Forces and potentials from energy bounds for ¹Σ⁺ and ³Σ⁺ in two electrons on three charges 3/2 (line with spacings R and 2R, R = 1 bohr)

Two electrons move in the continuum around fixed point charges: X(1), X(2) and X(3) lie on a line in that order, with spacings R and 2R, where R = 1. In atomic units Ĥ = h₁ + h₂ + 1/r₁₂, with h = −∇²/2 − (3/2)/r_X(1) − (3/2)/r_X(2) − (3/2)/r_X(3). Energies omit the Coulomb energy among the centres, (9/4)/1 + (9/4)/2 + (9/4)/3 = 4.125. The point group is C∞v, of whose rotations about the z axis only multiples of 45° are used to sort the states. In each of the sectors ¹Σ⁺ (totally symmetric) and ³Σ⁺, the levels are E₀ ≤ E₁ ≤ …, with each multiplet counted once. What does an enclosure of E₀ prove about the exact state?

Bounds are rounded outwards (lower ones and ρ down, upper ones up), and the factor 2λ + 2c − s is rounded up. Relative widths come from the printed numbers.

Certified lower bounds on the levels of h include −3.446 (1σ), −2.435 (2σ), −1.845 (3σ) and −1.289 (4σ). Their sums bound the levels of Ĥ, as the repulsion is positive. Bazley's projection, 1/r₁₂ ≥ (Q r₁₂ Q)⁻¹ with Q spanned by the pairs of 43 orbitals, restores part of it:

sector | some low configurations without repulsion | Bazley's E₀ ≥ | Bazley's E₁ ≥
¹Σ⁺ | (1σ)² −6.892, 1σ 2σ −5.881, 1σ 3σ −5.291 | −5.937 | −5.322
³Σ⁺ | 1σ 2σ −5.881, 1σ 3σ −5.291, 1σ 4σ −4.735 | −5.420 | −4.711

A normalized ψ of K correlated Gaussians has λ = ⟨Ĥ⟩ and r = (Ĥ − λ)ψ. Even with half its kinetic energy, h is certified to stay above −5. So with T the electrons' kinetic energy and any s > 0, Ĥ + c ≥ (T + s)/2 for c = 10 + s/2. Given ρ ≤ E₁ and μ ≥ ⟨r|(Ĥ + c)⁻¹|r⟩, the weighted Temple inequality bounds λ − E₀ by ε = μ(ρ + c)/(ρ − λ). Where Bazley's bound on E₀ is closer, ε is the distance to that. The part χ of ψ orthogonal to the exact state lies above ρ and has ⟨χ|Ĥ − E₀|χ⟩ ≤ ε, so ‖χ‖² ≤ b = ε/(ρ − λ) and ⟨χ|T|χ⟩ ≤ τ = 2ε + (2λ + 2c − s)b. By hydrogen's inequality ⟨χ|1/r|χ⟩ ≤ ‖χ‖‖∇χ‖, its 1/r₁₂ is at most √(bτ), and its Σ1/r over both electrons twice that. For an operator A ≥ 0, √⟨A⟩ obeys the triangle inequality, so the exact mean lies between the two values (√⟨ψ|A|ψ⟩ ± √⟨χ|A|χ⟩)², once the larger is divided by 1 − b. Each step is rounded outwards, with μ covering the rounding of λ, and each ± has one more unit in its last digit for the rounding of the root before it.

¹Σ⁺ has ρ = −5.322, s = 2 and c = 11. Some smaller bases give:

K | λ | μ | ε | b | τ | √(T in ψ) ± √τ | exact T
32 | −5.8846 | 0.00453 | 0.0458 | 0.0815 | 0.764 | 1.635 ± 0.876 | [0.5, 6.9]
64 | −5.88620 | 0.000558 | 0.00562 | 0.00997 | 0.0933 | 1.636 ± 0.307 | [1.7, 3.9]
128 | −5.886389 | 5.58×10⁻⁵ | 0.000562 | 0.000996 | 0.00933 | 1.6362 ± 0.0967 | [2.37, 3.01]

At K = 256 (26 s), λ = −5.8864078 and μ = 5.01×10⁻⁶. Rounding up, ε = 0.0000505, b = 0.0000505/0.5644078 = 8.95×10⁻⁵, τ = 2·0.0000505 + 8.23·8.95×10⁻⁵ = 0.000838 and √(bτ) = 0.000274.

A | mean in ψ | its root ± √(bound in χ) | exact mean | relative width
T | 2.67724 | 1.6362 ± 0.0291 | [2.58, 2.78] | 7.5%
1/r₁₂ | 0.87385 | 0.9348 ± 0.0167 | [0.842, 0.906] | 7.3%
Σ1/r_X(1) | 2.47369 | 1.5728 ± 0.0236 | [2.40, 2.55] | 6.1%
Σ1/r_X(2) | 2.81311 | 1.6772 ± 0.0236 | [2.73, 2.90] | 6.0%
Σ1/r_X(3) | 1.00487 | 1.0024 ± 0.0236 | [0.958, 1.053] | 9.5%

³Σ⁺ has ρ = −4.711, s = 2 and c = 11. Some smaller bases give:

K | λ | μ | ε | b | τ | √(T in ψ) ± √τ | exact T
32 | −5.4074 | 0.00400 | 0.0126 | 0.0181 | 0.192 | 1.708 ± 0.440 | [1.6, 4.7]
64 | −5.40892 | 0.000457 | 0.00412 | 0.00591 | 0.0626 | 1.709 ± 0.252 | [2.1, 3.9]
128 | −5.409085 | 4.46×10⁻⁵ | 0.000402 | 0.000576 | 0.00610 | 1.7088 ± 0.0783 | [2.65, 3.20]

At K = 256 (25 s), λ = −5.4091000 and μ = 4.77×10⁻⁶. Rounding up, ε = 0.0000430, b = 0.0000430/0.6981000 = 6.16×10⁻⁵, τ = 2·0.0000430 + 9.19·6.16×10⁻⁵ = 0.000653 and √(bτ) = 0.000201.

A | mean in ψ | its root ± √(bound in χ) | exact mean | relative width
T | 2.92009 | 1.7088 ± 0.0257 | [2.83, 3.01] | 6.2%
1/r₁₂ | 0.44063 | 0.6638 ± 0.0143 | [0.421, 0.460] | 8.9%
Σ1/r_X(1) | 1.92164 | 1.3862 ± 0.0202 | [1.86, 1.98] | 6.2%
Σ1/r_X(2) | 2.07245 | 1.4396 ± 0.0202 | [2.01, 2.14] | 6.3%
Σ1/r_X(3) | 1.85246 | 1.3611 ± 0.0202 | [1.79, 1.91] | 6.5%

The total energy E is E₀ ∈ [λ − ε, λ] plus the centres' own 4.125. The virial theorem gives the force on a uniform stretch, −R dE/dR = E + ⟨T⟩:

state | E | E + ⟨T⟩ | dE/dR | the frame tends to
¹Σ⁺ | [−1.7615, −1.7614] | [0.8185, 1.0186] | [−1.02, −0.81] | expand
³Σ⁺ | [−1.2842, −1.2841] | [1.5458, 1.7259] | [−1.73, −1.54] | expand

The exact means are ordered as follows.
T: ¹Σ⁺ < ³Σ⁺
1/r₁₂: ³Σ⁺ < ¹Σ⁺
Σ1/r_X(1): ³Σ⁺ < ¹Σ⁺
Σ1/r_X(2): ³Σ⁺ < ¹Σ⁺
Σ1/r_X(3): ¹Σ⁺ < ³Σ⁺